⁴⁴Ti in the f7/2–p3/2–p1/2–f5/2 shell model with a surface delta force

⁴⁴Ti is modelled as two protons and two neutrons outside an inert ⁴⁰Ca core, in the finite basis of the orbits 0f7/2, 1p3/2, 1p1/2 and 0f5/2 at ε = 0, 2.1, 4 and 6.5 MeV. They interact only through the surface delta force −4πA δ(Ω₁₂), with all radial integrals set to 1 and A = 0.6 MeV for pairs of isospin 0 and 0.4 MeV for isospin 1. Bound the ground-state energy E, the lowest of 4,000 levels.

Bounds are rounded outwards (lower ones down, upper ones up). Gaps come from the printed numbers.

Some diagonal elements of the interaction V, in MeV:
f7/2–f7/2, J = 0…7: −1.60, −1.26, −0.38, −0.59, −0.19, −0.56, −0.09, −0.98
f7/2–p3/2, J = 2…5: −0.82, −0.91, −0.08, −1.60 (T = 0) and −0.82, 0, −0.25, 0 (T = 1)
p3/2–p3/2, J = 0…3: −0.80, −0.72, −0.16, −0.72
Between J = 0 pairs in f7/2, p3/2, p1/2, f5/2, V ≈ [−1.60, −1.13, −0.80, −1.39; −1.13, −0.80, −0.57, −0.98; −0.80, −0.57, −0.40, −0.69; −1.39, −0.98, −0.69, −1.20].

Average over all determinants of protons (f7/2)², neutrons (f7/2)². Pair counts times means of the unrounded V, isospin 0 then 1, are 2.25·(−0.800) + 3.75·(−0.229) for f7/2–f7/2. With Σε = 0, this centroid gives E ≤ −2.65.

H is the sum over 6 pairs of V + (ε₁ + ε₂)/3, whose lowest eigenvalues, with their (J, T), are at least −4.351 (1, 0), −2.920 (3, 0), −2.812 (0, 1) and −2.058 (2, 0). So E ≥ 6·(−4.351) ≥ −26.11. By Yang's bound one pair state holds at most 4·38/(2·40) = 19/10 pairs, so filling the multiplets gives E ≥ (57/10)·(−4.351) + (3/10)·(−2.920) ≥ −25.68.

Minimizing ⟨H⟩ over two-body density matrices that obey necessary conditions gives a lower bound. Coupled to good angular momentum, the matrix has 195 entries. D, Q and G require ⟨O†O⟩ ≥ 0 for O = aa, a†a† and a†a, and T1 and T2 require ⟨O†O + OO†⟩ ≥ 0 for a†a†a† and a†a†a, in blocks labelled by the rank and isospin of O. Where a row's optimum clearly violates a block not yet imposed, one is named.
conditions | blocks, largest size | E ≥ | gap | violated eigenvalue | time
D | 14, 8 | −26.11 | 167% | G(0, 1): −0.22 | 60 ms
DQ | 28, 8 | −26.11 | 167% | G(0, 1): −0.22 | 0.2 s
DG | 30, 13 | −12.68 | 14% | T2(7/2, 1/2): −0.017 | 0.3 s
DQG | 44, 13 | −12.68 | 14% | T2(7/2, 1/2): −0.017 | 0.4 s
+T1 | 63, 61 | −12.68 | 14% | T2(7/2, 1/2): −0.017 | 3 s
+T2 | 84, 183 | −11.90 | 5.4% | – | 47 s
From above, Hartree–Fock (0.2 s) gives −8.28 and diagonalization (4,000 states, 0.2 s) gives −11.43. So −11.90 ≤ E ≤ −11.43 MeV, with the lower bound from the +T2 row, whose own certificate isn't printed. Gaps to that upper bound are shares of 8.78 MeV, the trial state's gain below the centroid.

In the trial state, the DQG certificate's squares make up its gap of 1.25 MeV (G 75%, D 25%). Of its 16 G blocks, these matter most. Listed, from unrounded values, are the lowest eigenvalue at the DQ optimum, the MeV lost if the block is dropped, its squares' value in the trial state, and the main transitions in its leading square.
block | eigenvalue | loss | value | transitions
(1, 0) | −0.21 | 1.2 | 0.08 | 50% f5/2→f5/2, 20% f5/2→f7/2, 18% f7/2→f7/2
(0, 1) | −0.22 | 0.33 | 0.01 | 35% f7/2→f7/2, 32% f5/2→f5/2, 22% p3/2→p3/2
(3, 0) | −0.20 | 0.039 | 0.19 | 37% f5/2→f7/2, 24% f5/2→f5/2, 13% f7/2→f7/2
(5, 0) | −0.19 | 0.019 | 0.22 | 72% f5/2→f7/2, 15% f5/2→f5/2, 9% f7/2→f7/2
(2, 0) | −0.19 | 0.0083 | 0.15 | 29% f5/2→p1/2, 25% f5/2→p3/2, 22% p3/2→f7/2
(2, 1) | −0.21 | 0.0056 | 0.08 | 26% f5/2→f7/2, 16% p3/2→f7/2, 14% f5/2→p1/2

The orbits' occupations (uncertified), and the number of pairs in the fullest J = 0 isotriplet, with I the total spin:
optimum | f7/2 | p3/2 | p1/2 | f5/2 | pairs | ⟨I²⟩
DQ | 2.03 | 0.77 | 0.33 | 0.87 | <0.001 | −73.4
DQG | 2.41 | 0.91 | 0.30 | 0.38 | 0.88 | 0.3
+T1 | 2.41 | 0.91 | 0.30 | 0.38 | 0.88 | 0.3
+T2 | 2.51 | 0.91 | 0.26 | 0.31 | 0.90 | 0.3
Hartree–Fock | 2.61 | 0.99 | 0.22 | 0.17 | 0.42 | 28.5
diagonalization | 2.51 | 0.97 | 0.26 | 0.27 | 0.94 | 0

With ⟨H⟩ ≤ −11.43 added, the last rung proves that the lowest state has, on average, 1.90 to 3.12 nucleons in f7/2, 0.44 to 1.46 in p3/2, 0.07 to 0.56 in p1/2 and 0.09 to 0.60 in f5/2. So f7/2 holds at least 0.88 fewer than the 4 of simple filling.